Ground state of 9 particles with the Coulomb repulsion 1/r in a 2D harmonic trap

9 identical classical particles move in 2 dimensions, each with the energy U = ρ²/2 at distance ρ from the centre. Each of the 36 pairs adds v = 1/r, with r the straight-line distance. Enclose the lowest energy E₀ over all configurations.

Bounds, including the cost of any other n, are rounded outwards (lower ones down, upper ones up). Gaps come from the printed bounds, and shares of the gap are rounded so that they add up.

The tangent in r² at r = 2.09 gives v ≥ 0.7177 − 0.054769r² (rounded outwards). As Σ_pairs r² ≤ 9 Σρ², each particle is left with U − 0.492921ρ² ≥ 0, and E₀ ≥ 25.83. A regular 9-gon at ρ = 1.49 has the distances 1.019, 1.916, 2.581, 2.935. Unrounded, they give v = 0.9811, 0.5221, 0.3875, 0.3407, with U = 1.11005, so E₀ ≤ 30.074.

The best of 600 numerical descents (one mirror line), with its particles grouped by ρ, and with distances and energies from the unrounded positions:
particles | ρ | azimuths φ (°) | nearest r | ΣU | Σv within
2 | 0.53 to 0.56 | 78 258 | 1.089 | 0.29670 | 0.91839
7 | 1.54 to 1.74 | 0 50 106 156 205 258 311 | 1.21 to 1.32 | 9.43752 | 9.84320
Pairs between rows add 8.70685. The total, verified and rounded up, gives E₀ ≤ 29.2027.

Let K(x, x′) = Σ_m K_m(ρ, ρ′) cos m(φ − φ′). If each K_m is a positive semidefinite form in a few functions of ρ, then Σ_ij K, with i = j included, is a sum of squares. Subtracting it and sharing the one-body terms among the pairs gives E₀ ≥ 36 min [v − 2K(x, x′) + W(x) + W(x′)] with W = [U − K(x, x)]/8. With functions adapted to the trial configuration above, a semidefinite program picks K at sampled positions, and the minimum is then bounded rigorously on small cells, and far out by the growth of U. Its dual, the relaxed optimum, is a pair distribution that no configuration need have. The table gives its (uncertified) particle count and mean ρ in zones cut midway between the rows above. Gaps are relative to 9a|v′(a)| = 7.26, with a = 1.24 the median nearest distance.
functions for m = 0, 1, … | relaxed optimum | lower bound | gap | seconds
3 1 1 | 2.66 at 0.84, 6.34 at 1.49 | 27.43 | 24% | 4.7
3 2 1 1 1 | 2.92 at 0.93, 6.08 at 1.57 | 28.571 | 8.7% | 4.8
4 3 2 2 2 1 1 | 1.64 at 0.43, 7.36 at 1.6 | 29.1112 | 1.3% | 6.2
6 4 4 3 3 2 2 2 1 1 | 1.89 at 0.51, 7.11 at 1.63 | 29.1939 | 0.12% | 9.6
8 6 5 5 5 4 4 3 3 2 2 2 1 1 | 2 at 0.55, 7 at 1.64 | 29.2001 | 0.036% | 13

A harmonic costs nothing on a thin ring where its own sum vanishes. On the trial's largest row, the unrounded angles give Σ_ij cos m(φ − φ′) = 0.0007, 0.06, 0.01, 0.01, 0.34, 0.01, 47.48, 0.07, 1.21, 0.11, 0.05, 1.75, 0.03 for m = 1 to 13. Of the best kernel's gap of 0.0026 (with shares from unrounded values), 17% is the trial's Σ_ij K, led by m = 4 (8%). Passing from sampled positions to whole cells loses 66%, and the rest is pairs above the minimum.

The number n of particles with ρ < 1.0625 is 2 in the trial and 2 in the best kernel's relaxed optimum. Once n is fixed, pairs with two, one or no particles there can have separate minima. For n = 2 a new kernel gives 1 × 0.8134286 + 14 × 0.8117307 + 21 × 0.8106102 ≥ 29.2004. One more kernel is made for n = 0 to 1 together and one for n = 3 to 9 together (37 s in all), and each n takes the best bound from any kernel, the earlier ones included:
n | E, at least
0 | 29.3108
1 | 29.2434
2 | 29.2004
3 | 29.2665
4 | 29.3456
5 to 9 | 29.4187
Every ground state thus has n = 2, and any other n costs at least 0.04 more. In all, 29.2004 ≤ E₀ ≤ 29.2027, a gap of 0.032% against the tangent's 46%.